Anticommuting sets for six Pauli strings on two qubits

Each site has a spin ½ with Pauli matrices X, Y, Z, and a string is a product of these. Enclose the lowest eigenvalue E₀ of
  (a) H = −X₁ + X₁X₂ − 2Z₁X₂ − Y₁X₂ + 2X₁Z₂ + 2Z₁Z₂
  (b) H = X₁ − X₁X₂ − Z₁X₂ − Y₁X₂ + X₁Z₂ + Z₁Z₂
  (c) H = X₁ + 2X₁X₂ − 2Z₁X₂ + 2Y₁X₂ − X₁Z₂ + Z₁Z₂

Bounds are rounded outwards (lower ones down, upper ones up). Percentages come from the rounded numbers as printed.

(a) Giving each term its own lowest eigenvalue, E₀ ≥ −9. These terms anticommute:
  X₁ with Z₁X₂, Y₁X₂, Z₁Z₂
  X₁X₂ with Z₁X₂, Y₁X₂, X₁Z₂
  Z₁X₂ with Y₁X₂, Z₁Z₂
  X₁Z₂ with Z₁Z₂
A sum Σ aP of mutually anticommuting strings squares to Σ a², so it is at least −√(Σ a²). Splitting the terms into such groups,
  −X₁ − 2Z₁X₂ + 2Z₁Z₂ ≥ −√(1 + 4 + 4) = −3
  X₁X₂ + 2X₁Z₂ ≥ −√(1 + 4) = −√5
  −Y₁X₂ ≥ −1
and E₀ ≥ −4 − √5 ≥ −6.2361.

Putting a = ⟨P⟩ gives Σ⟨P⟩² ≤ 1 on any such set. These inequalities can be added with weights, even where the sets overlap. The weighted sets
  1 × {X₁, Z₁X₂, Y₁X₂}
  4 × {X₁X₂, Z₁X₂, Y₁X₂}
  1 × {X₁X₂, X₁Z₂}
  4 × {X₁, Z₁X₂, Z₁Z₂}
  6 × {X₁Z₂, Z₁Z₂}
add up to 5⟨X₁⟩² + 5⟨X₁X₂⟩² + 9⟨Z₁X₂⟩² + 5⟨Y₁X₂⟩² + 7⟨X₁Z₂⟩² + 10⟨Z₁Z₂⟩² ≤ 16. By Cauchy–Schwarz, with each squared coupling divided by its coefficient in that sum,
  ⟨H⟩² ≤ 16·(1/5 + 1/5 + 4/9 + 1/5 + 4/7 + 4/10) = 2032/63,
so E₀ ≥ −5.6793.

For an upper bound, take the state (unnormalized, with Z = 1 on ↑):
  (2 − i)|↑↑⟩ + 7|↑↓⟩ + (−5 + 2i)|↓↑⟩ + 4|↓↓⟩ on sites 1 and 2, with ⟨X₁⟩ = 32/99, ⟨X₁X₂⟩ = −6/11, ⟨X₁Z₂⟩ = −80/99, ⟨Y₁X₂⟩ = 4/11, ⟨Z₁X₂⟩ = 68/99, ⟨Z₁Z₂⟩ = −19/33
This gives ⟨H⟩ = −32/99 − 6/11 − 2·(68/99) − 4/11 + 2·(−80/99) + 2·(−19/33) = −532/99 ≤ −5.3737.

Hence −5.6793 ≤ E₀ ≤ −5.3737, a gap of 5.7% of the trial energy's depth below the spectrum's mean (at 0). Numerically (uncertified) E₀ ≈ −5.3852, so the lower bound has 96% of the slack. In the numerical ground state the sets have Σ⟨P⟩² ≈ 0.74, 0.92, 0.91, 0.92, 0.97. Equality in the bound would need, among other things, ⟨X₁⟩ ≈ 0.56, ⟨Y₁X₂⟩ ≈ 0.56 and ⟨X₁X₂⟩ ≈ −0.56, where that state has 0.32, 0.40 and −0.53.

(b) Term by term, E₀ ≥ −6. Grouping the terms,
  −X₁X₂ − Z₁X₂ − Y₁X₂ ≥ −√(1 + 1 + 1) = −√3
  X₁Z₂ + Z₁Z₂ ≥ −√(1 + 1) = −√2
  X₁ ≥ −1
and E₀ ≥ −1 − √2 − √3 ≥ −4.1463.

The weighted sets
  2 × {X₁, Z₁X₂, Y₁X₂}
  3 × {X₁X₂, Z₁X₂, Y₁X₂}
  2 × {X₁X₂, X₁Z₂}
  3 × {X₁, Z₁X₂, Z₁Z₂}
  2 × {X₁Z₂, Z₁Z₂}
add up to 5⟨X₁⟩² + 5⟨X₁X₂⟩² + 8⟨Z₁X₂⟩² + 5⟨Y₁X₂⟩² + 4⟨X₁Z₂⟩² + 5⟨Z₁Z₂⟩² ≤ 12. By Cauchy–Schwarz,
  ⟨H⟩² ≤ 12·(1/5 + 1/5 + 1/8 + 1/5 + 1/4 + 1/5) = 141/10,
so E₀ ≥ −3.7550.

For an upper bound, take the state:
  3|↑↑⟩ + (−1 + 2i)|↑↓⟩ − 5|↓↑⟩ + (2 + i)|↓↓⟩ on sites 1 and 2, with ⟨X₁⟩ = ⟨X₁Z₂⟩ = −15/22, ⟨X₁X₂⟩ = 1/2, ⟨Y₁X₂⟩ = 13/22, ⟨Z₁X₂⟩ = 7/22, ⟨Z₁Z₂⟩ = −4/11
This gives ⟨H⟩ = −15/22 − 1/2 − 7/22 − 13/22 − 15/22 − 4/11 = −69/22 ≤ −3.1363.

Hence −3.7550 ≤ E₀ ≤ −3.1363, a gap of 20% of the trial energy's depth below the spectrum's mean (at 0). Numerically E₀ ≈ −3.1623, so the lower bound has 96% of the slack. In the ground state the sets have Σ⟨P⟩² ≈ 0.90, 0.73, 0.63, 0.73, 0.63. Equality in the bound would need, among other things, ⟨X₁Z₂⟩ ≈ −0.80, ⟨X₁X₂⟩ ≈ 0.64 and ⟨Z₁Z₂⟩ ≈ −0.64, where that state has −0.63, 0.47 and −0.47.

(c) Term by term, E₀ ≥ −9. Grouping the terms,
  2X₁X₂ − 2Z₁X₂ + 2Y₁X₂ ≥ −√(4 + 4 + 4) = −2√3
  −X₁Z₂ + Z₁Z₂ ≥ −√(1 + 1) = −√2
  X₁ ≥ −1
and E₀ ≥ −1 − √2 − 2√3 ≥ −5.8784.

The weighted sets
  2 × {X₁, Z₁X₂, Y₁X₂}
  8 × {X₁X₂, Z₁X₂, Y₁X₂}
  2 × {X₁X₂, X₁Z₂}
  3 × {X₁, Z₁X₂, Z₁Z₂}
  2 × {X₁Z₂, Z₁Z₂}
add up to 5⟨X₁⟩² + 10⟨X₁X₂⟩² + 13⟨Z₁X₂⟩² + 10⟨Y₁X₂⟩² + 4⟨X₁Z₂⟩² + 5⟨Z₁Z₂⟩² ≤ 17. By Cauchy–Schwarz,
  ⟨H⟩² ≤ 17·(1/5 + 4/10 + 4/13 + 4/10 + 1/4 + 1/5) = 7769/260,
so E₀ ≥ −5.4664.

For an upper bound, take the state:
  (3 − i)|↑↑⟩ + 6|↑↓⟩ + (−2 − 4i)|↓↑⟩ + (−3 + i)|↓↓⟩ on sites 1 and 2, with ⟨X₁⟩ = −10/19, ⟨X₁X₂⟩ = −11/19, ⟨X₁Z₂⟩ = ⟨Z₁X₂⟩ = 8/19, ⟨Y₁X₂⟩ = −12/19, ⟨Z₁Z₂⟩ = −9/19
This gives ⟨H⟩ = −10/19 + 2·(−11/19) − 2·(8/19) + 2·(−12/19) − 8/19 − 9/19 = −89/19 ≤ −4.6842.

Hence −5.4664 ≤ E₀ ≤ −4.6842, a gap of 17% of the trial energy's depth below the spectrum's mean (at 0). Numerically E₀ ≈ −4.7129, so the lower bound has 96% of the slack. In the ground state the sets have Σ⟨P⟩² ≈ 0.87, 0.91, 0.55, 0.64, 0.46. Equality in the bound would need, among other things, ⟨X₁Z₂⟩ ≈ 0.78, ⟨Z₁Z₂⟩ ≈ −0.62 and ⟨X₁X₂⟩ ≈ −0.62, where that state has 0.51, −0.45 and −0.54.